How much charge puts ClLi¹⁹⁺'s 1sσ level at −200?

An electron in ℝ³ has H = −½Δ − λ(17/r_A + 3/r_B) in atomic units, with A and B fixed 0.05 apart. 1sσ is the lowest level with axial angular momentum 0. We enclose the coupling λ at which its energy is −200.

Bounds are rounded outwards (lower ones down, upper ones up), and the denominator ⟨P·WP⟩ is rounded down. Gaps come from the printed bounds.

Put ξ = (r_A+r_B)/0.05, η = (r_B−r_A)/0.05 and ψ = e^(−0.5ξ)P(ξ,η). Times 2r_Ar_B, the equation becomes LP = λWP, with W = ξ + 0.7η ≥ 0.3 and
LP = −(ξ²−1)(P_ξξ − P_ξ) − 2ξ(P_ξ − 0.5P) − (1−η²)(P_ηη − 0.25P) + 2ηP_η.
L is symmetric for the weight e^(−ξ), under which ξ and η are independent, with ⟨ξ⟩ = 2, ⟨ξ²⟩ = 5, ⟨η²⟩ = 1/3, ⟨η⁴⟩ = 1/5, ⟨η⁶⟩ = 1/7 and ⟨η⁸⟩ = 1/9.

λ is the lowest eigenvalue of this problem, and Temple's bound needs a floor ρ under the second. The values of 1/λ are the eigenvalues of the attraction relative to −½Δ + 200. For one charge Z they are (1/20)Z times 1 (once), 1/2, 1/3, …, from hydrogen's levels at m = 0. By Weyl's inequality, the sum's second is at most A's second plus B's first. So 1/λ₂ ≤ (17/20)(1/2) + (3/20)(1), and ρ = 40/23 will do. Adding the two top ones already gives λ ≥ 1.

L acts as
L(1) = 0.25 + ξ − 0.25η²,
L(η) = 2.25η + ξη − 0.25η³,
L(η²) = −2 + 6.25η² + ξη² − 0.25η⁴,
so P = 11 + 4η + η² has LP = 0.75 + 11ξ + 9η + 4ξη + 3.5η² + ξη² − η³ − 0.25η⁴ and WP = 11ξ + 7.7η + 4ξη + 2.8η² + ξη² + 0.7η³.
Then ⟨P·LP⟩/⟨P·WP⟩ ≈ 300.3810/289.3866, the mean, is between 1.03799 and 1.038, so λ ≤ 1.038. The residual f = LP − 1.04WP is
0.75 − 0.44ξ + 0.992η − 0.16ξη + 0.588η² − 0.04ξη² − 1.728η³ − 0.25η⁴.
Averaged over η, f² is about 0.8845 − 0.8103ξ + 0.2142ξ², and its exact coefficients give ⟨f²⟩ ≤ 0.335. The variance is at most ⟨f²/W⟩/⟨P·WP⟩, and W ≥ 0.3 puts that under 0.335/(0.3×289.3866) ≤ 0.00386. Temple's bound, mean − variance/(ρ − mean), is λ ≥ 1.03799 − 0.00386/(40/23 − 1.038) ≥ 1.0324.

Goerisch's device recovers what W ≥ 0.3 wastes: for any polynomial w, ⟨f²/W⟩ ≤ 2⟨fw⟩ − ⟨Ww²⟩ + ⟨(f−Ww)²⟩/0.3. From 1.12 at w = 0, the best w of degrees (0,1) in ξ and η gives 0.845 (λ ≥ 1.03382), (1,2) gives 0.525 (λ ≥ 1.03540), (1,4) gives 0.350 (λ ≥ 1.03626), (2,6) gives 0.259 (λ ≥ 1.03671) and (4,8) gives 0.214 (λ ≥ 1.03693).

At w = 0, dropping any term but the 11 from 11 + 4η + η² leaves [0.54, 1.09] without 4η and [0.985, 1.040] without η².

Lehmann's method maximizes Temple's bound over all P of given degrees in ξ and η, still with ρ = 40/23. The small w has the same degrees as P, and the large w, which the gap refers to, one more in ξ and two more in η. Each row raises whichever degree turns out to help more.
degrees | λ ≥ (small w) | λ ≥ (large w) | λ ≤ | gap/λ | time
(0,0) | 0.602 | 0.945 | 1.084 | 13% | 1 ms
(0,1) | 0.998 | 1.028 | 1.040 | 1.2% | 2 ms
(0,2) | 1.0344 | 1.0367 | 1.0380 | 0.13% | 3 ms
(1,2) | 1.03659 | 1.03734 | 1.03776 | 0.040% | 7 ms
(1,3) | 1.03724 | 1.03753 | 1.03775 | 0.021% | 10 ms
(2,3) | 1.037587 | 1.037666 | 1.037726 | 0.0058% | 30 ms
(3,3) | 1.037675 | 1.037702 | 1.037724 | 0.0021% | 50 ms
(4,3) | 1.0377016 | 1.0377143 | 1.0377232 | 0.00086% | 70 ms
(5,3) | 1.0377101 | 1.0377183 | 1.0377231 | 0.00046% | 0.1 s

By scaling, charges 17 and 3 at the distance 0.05λ have the energy (−200)/λ². By the virial theorem, distance times energy falls as they part, so ClLi¹⁹⁺ at 0.05 has 1sσ above (−200)/1.037718 ≥ −192.8.